Testing whether energies add for a quartic double well

(a) A particle on the line has H = −d²/dx² + V with V = 2x⁴ + x³/4 − 9x² (ħ²/2m = 1). E₀ is its lowest energy. Let e₁ and e₂ be the corresponding energies with V replaced by V₁ = x⁴ − 9x² and by V₂ = x⁴ + x³/4. Prove or refute the claim E₀ ≥ e₁ + e₂.
(b) As in (a), with V = 2x⁴ + 2x³ − 9x² and V₂ = x⁴ + 2x³.
(c) As in (a), with V = 2x⁴ + 4x³ − 9x² and V₂ = x⁴ + 4x³.

Bounds are rounded outwards (lower ones down, upper ones up). Percentages and bounds on e₁ + e₂ come from the rounded numbers as printed.

(a) Adding the two Hamiltonians counts the kinetic energy twice, so the claim is not automatic. For real W(x), integrating ‖ψ′ + Wψ‖² by parts gives H = A†A + U, with A = d/dx + W and U = V + W′ − W². As A†A ≥ 0, H ≥ inf U, and a number lies under U if the difference can be written with no negative term.

For V₁. Take ψ = φ = e^(−2(x + 2)²), so that ψ′/φ = −4x − 8. Averaging over the normalized φ², x is Gaussian with mean −2 and variance 1/8, so ⟨x⟩ = −2, ⟨x²⟩ = 33/8 and ⟨x⁴⟩ = 1219/64. Then
  kinetic = ⟨16x² + 64x + 64⟩ = 66 − 128 + 64 = 2
  potential = ⟨x⁴ − 9x²⟩ = 1219/64 − 297/8 = −1157/64
and e₁ ≤ 2 − 1157/64 = −1029/64 < −16.07.

For V₂. Take ψ = φ = e^(−3x²/4), so that ψ′/φ = −3x/2. Averaging over the normalized φ², x is Gaussian with mean 0 and variance 1/3, so ⟨x²⟩ = 1/3, ⟨x³⟩ = 0 and ⟨x⁴⟩ = 1/3. Then
  kinetic = ⟨9x²/4⟩ = 3/4
  potential = ⟨x⁴ + x³/4⟩ = 1/3
and e₂ ≤ 3/4 + 1/3 = 13/12 < 1.09.

For V. With W = ax², U = (2 − a²)x⁴ + x³/4 − 9x² + 2ax, and inf U is largest near a = −0.263. For W = −x²/2,
  W′ = −x and W² = x⁴/4
  U = 7x⁴/4 + x³/4 − 9x² − x
  U + 37/3 = 7x⁴/4 + x³/4 − 9x² − x + 37/3 = (7/4)(x² + x/14 − 13/5)² + (51/560)(x − 98/51)² + 71/425 ≥ 0
so E₀ ≥ −37/3 > −12.34.

So e₁ + e₂ ≤ −14.98 < −12.34 ≤ E₀, and the claim is true here. Numerically (uncertified) e₁ ≈ −16.126, e₂ ≈ 1.052 and E₀ ≈ −6.944, so the sum is off by 200% of the zero-point energy (4.07).

(b) For V₁. Take ψ = φ = e^(−2(x + 2)²), so that ψ′/φ = −4x − 8. Averaging over the normalized φ², x is Gaussian with mean −2 and variance 1/8, so ⟨x⟩ = −2, ⟨x²⟩ = 33/8 and ⟨x⁴⟩ = 1219/64. Then
  kinetic = ⟨16x² + 64x + 64⟩ = 66 − 128 + 64 = 2
  potential = ⟨x⁴ − 9x²⟩ = 1219/64 − 297/8 = −1157/64
and e₁ ≤ 2 − 1157/64 = −1029/64 < −16.078.

For V₂. Take ψ = φ = e^(−3(x + 1)²/4), so that ψ′/φ = −3x/2 − 3/2. Averaging over the normalized φ², x is Gaussian with mean −1 and variance 1/3, so ⟨x⟩ = −1, ⟨x²⟩ = 4/3, ⟨x³⟩ = −2 and ⟨x⁴⟩ = 10/3. Then
  kinetic = ⟨9x²/4 + 9x/2 + 9/4⟩ = 3 − 9/2 + 9/4 = 3/4
  potential = ⟨x⁴ + 2x³⟩ = 10/3 − 4 = −2/3
and e₂ ≤ 3/4 − 2/3 = 1/12 < 0.084.

For V. With W = bx² + a, U = (2 − b²)x⁴ + 2x³ − (2ab + 9)x² + 2bx − a², and inf U is largest near a = 3.87 and b = −1.13. For W = 31/8 − 9x²/8,
  W′ = −9x/4 and W² = 81x⁴/64 − 279x²/32 + 961/64
  U = 47x⁴/64 + 2x³ − 9x²/32 − 9x/4 − 961/64
  U + 319/20 = 47x⁴/64 + 2x³ − 9x²/32 − 9x/4 + 299/320 = (47/64)(x² + 64x/47 − 9/8)² + 113x²/12032 + 101/20480 ≥ 0
so E₀ ≥ −319/20 = −15.95.

So e₁ + e₂ ≤ −15.994 < −15.950 ≤ E₀, and the claim is true here. Numerically (uncertified) e₁ ≈ −16.1262, e₂ ≈ −0.0255 and E₀ ≈ −15.4458, so the sum is off by 15% of the zero-point energy (4.71).

(c) For V₁. Take ψ = φ = e^(−2(x + 2)²), so that ψ′/φ = −4x − 8. Averaging over the normalized φ², x is Gaussian with mean −2 and variance 1/8, so ⟨x⟩ = −2, ⟨x²⟩ = 33/8 and ⟨x⁴⟩ = 1219/64. Then
  kinetic = ⟨16x² + 64x + 64⟩ = 66 − 128 + 64 = 2
  potential = ⟨x⁴ − 9x²⟩ = 1219/64 − 297/8 = −1157/64
and e₁ ≤ 2 − 1157/64 = −1029/64 < −16.07.

For V₂. Take ψ = φ = e^(−2(x + 23/8)²), so that ψ′/φ = −4x − 23/2. Averaging over the normalized φ², x is Gaussian with mean −23/8 and variance 1/8, so ⟨x⟩ = −23/8, ⟨x²⟩ = 537/64, ⟨x³⟩ = −12719/512 and ⟨x⁴⟩ = 305425/4096. Then
  kinetic = ⟨16x² + 92x + 529/4⟩ = 537/4 − 529/2 + 529/4 = 2
  potential = ⟨x⁴ + 4x³⟩ = 305425/4096 − 12719/128 = −101583/4096
and e₂ ≤ 2 − 101583/4096 = −93391/4096 < −22.80.

For V. With W = bx² + a, U = (2 − b²)x⁴ + 4x³ − (2ab + 9)x² + 2bx − a², and inf U is largest near a = 5.96 and b = −1.05. For W = 17/3 − x²,
  W′ = −2x and W² = x⁴ − 34x²/3 + 289/9
  U = x⁴ + 4x³ + 7x²/3 − 2x − 289/9
  U + 289/8 = x⁴ + 4x³ + 7x²/3 − 2x + 289/72 = (x² + 2x − 1)² + (1/3)(x + 3)² + 1/72 ≥ 0
so E₀ ≥ −289/8 > −36.13.

So e₁ + e₂ ≤ −38.87 < −36.13 ≤ E₀, and the claim is true here. Numerically (uncertified) e₁ ≈ −16.126, e₂ ≈ −22.856 and E₀ ≈ −35.210, so the sum is off by 67% of the zero-point energy (5.59).